Bounds along a uniform stretch of LiHe₂⁵⁺ (equilateral triangle)

Two electrons move in the continuum around fixed nuclei: Li, He(1) and He(2) form an equilateral triangle of side R. In atomic units Ĥ = h₁ + h₂ + 1/r₁₂ + 16/R, with h = −∇²/2 − 3/r_Li − 2/r_He(1) − 2/r_He(2), and the last term of Ĥ is the Coulomb energy among the centres. A third electron is also added, with its own h and repulsions. The point group is C2v, with Li at (0, 0, 0.49)R, He(1) at (0, 0.50, −0.37)R and He(2) at (0, −0.50, −0.37)R. Enclose the lowest singlet, triplet, doublet and quartet at R = 0.6, 1 and 2, and the two-electron levels between those sizes.

Bounds are rounded outwards (lower ones down, upper ones up), with a²L rounded down and the tangents' coefficients up. Gaps come from the printed numbers.

Certified lower bounds on the lowest few levels of h are:

R | 1a₁ | 2a₁ | 1b₂ | 1b₁
0.6 | −11.791 | −6.590 | −5.977 | −5.012
1 | −8.902 | −6.275 | −5.446 | −4.249
2 | −6.533 | −4.745 | −4.308 | −3.081

The electrons' repulsion is positive, so filling those levels gives a lower bound, called bare. Bazley's bound restores part of the repulsion, by the Cauchy–Schwarz inequality 1/r₁₂ ≥ (Q r₁₂ Q)⁻¹ on a set Q of orbital pairs. Correlated Gaussians give the upper bound. If that lies below Bazley's bound ρ on the next level of the same symmetry (or a later one, if several are treated together), their residual, weighted by the inverse kinetic energy, gives a third lower bound (Temple and Lehmann). The lowest singlet has no node and so is totally symmetric, while for other spins the lower bounds are taken over every symmetry and Gaussians are tried in the likeliest. The leading configurations' weights are uncertified. These first tables omit the Coulomb energy among the centres, and give in brackets the gap to the upper bound as a share of the trial function's mean electron repulsion W.

R | lowest singlet found | W | bare | Bazley | ρ | best enclosure
0.6 | ¹A₁ (1a₁)² 99% | 1.891 | −23.582 | −21.714 (6.5%) | −16.724 | [−21.5909893, −21.5909759] (0.00071%)
1 | ¹A₁ (1a₁)² 97% | 1.435 | −17.804 | −16.328 (5.9%) | −13.745 | [−16.2427395, −16.2427110] (0.0020%)
2 | ¹A₁ (1a₁)² 89%, 1a₁ 2a₁ 8% | 1.396 | −13.066 | −11.562 (10%) | −10.637 | [−11.4185691, −11.4185302] (0.0028%)

R | lowest triplet found | W | bare | Bazley | ρ | best enclosure
0.6 | ³A₁ 1a₁ 2a₁ over 99% | 1.179 | −18.381 | −17.192 (2.2%) | −15.099 | [−17.166685, −17.166581] (0.0088%)
1 | ³A₁ 1a₁ 2a₁ over 99% | 0.926 | −15.177 | −14.244 (2.1%) | −11.668 | [−14.2248203, −14.2247764] (0.0047%)
2 | ³A₁ 1a₁ 2a₁ over 99% | 0.542 | −11.278 | −10.729 (2.7%) | −8.753 | [−10.7144973, −10.7144670] (0.0056%)

R | lowest doublet found | W | bare | Bazley | ρ | best enclosure
0.6 | ²A₁ | 4.312 | −30.172 | −25.760 (4.7%) | −24.217 | [−25.6510, −25.5563] (2.2%)
1 | ²A₁ | 3.468 | −24.079 | −20.523 (4.6%) | −18.426 | [−20.3979, −20.3626] (1.0%)
2 | ²A₁ | 2.594 | −17.811 | −15.172 (7.0%) | −14.165 | [−15.0246, −14.9899] (1.3%)

R | lowest quartet found | W | bare | Bazley | ρ | best enclosure
0.6 | ⁴B₂ | 3.216 | −24.358 | −21.032 (1.9%) | −19.255 | [−21.032, −20.9702] (1.9%)
1 | ⁴B₂ | 2.610 | −20.623 | −17.952 (1.8%) | −15.908 | [−17.9238, −17.9039] (0.76%)
2 | ⁴B₂ | 1.558 | −15.586 | −14.007 (2.2%) | −12.408 | [−13.98001, −13.97299] (0.45%)

R | triplet − singlet with Bazley's bounds | with the best
0.6 | [4.3989759, 4.547419] | [4.4242909, 4.4244083]
1 | [1.9987110, 2.1032236] | [2.0178907, 2.0179631]
2 | [0.6895302, 0.8475330] | [0.7040329, 0.7041021]

Scaling lengths by R turns R²Ĥ into a kinetic energy plus R times a fixed potential, so for the total energy R²E is concave. At each size a, adding the centres' unrounded energy gives totals L ≤ E ≤ U. Chords of a²L bound R²E from below, and the trial function, of kinetic energy T, gives the tangent a²T + a(U − T)R from above. U is raised by 0.0001, which covers the rounding of T for R ≥ a/2.

a | singlet [L, U] | T | a²L | tangent | halfway to the next size
0.6 | [5.0756, 5.0758] | 10.0918 | 1.8272 | 3.6331 − 3.0096R | E(0.8) ∈ [1.23, 1.90]
1 | [−0.2428, −0.2426] | 7.0433 | −0.2428 | 7.0433 − 7.2859R | E(1.5) ∈ [−3.1, −1.7]
2 | [−3.4186, −3.4184] | 6.7667 | −13.6744 | 27.0668 − 20.3702R | —

a | triplet [L, U] | T | a²L | tangent | halfway to the next size
0.6 | [9.4999, 9.5002] | 11.2765 | 3.4199 | 4.0596 − 1.0657R | E(0.8) ∈ [4.05, 4.92]
1 | [1.7751, 1.7754] | 8.6326 | 1.7751 | 8.6326 − 6.8572R | E(1.5) ∈ [−2.1, −0.7]
2 | [−2.7145, −2.7143] | 6.4228 | −10.8580 | 25.6912 − 18.2742R | —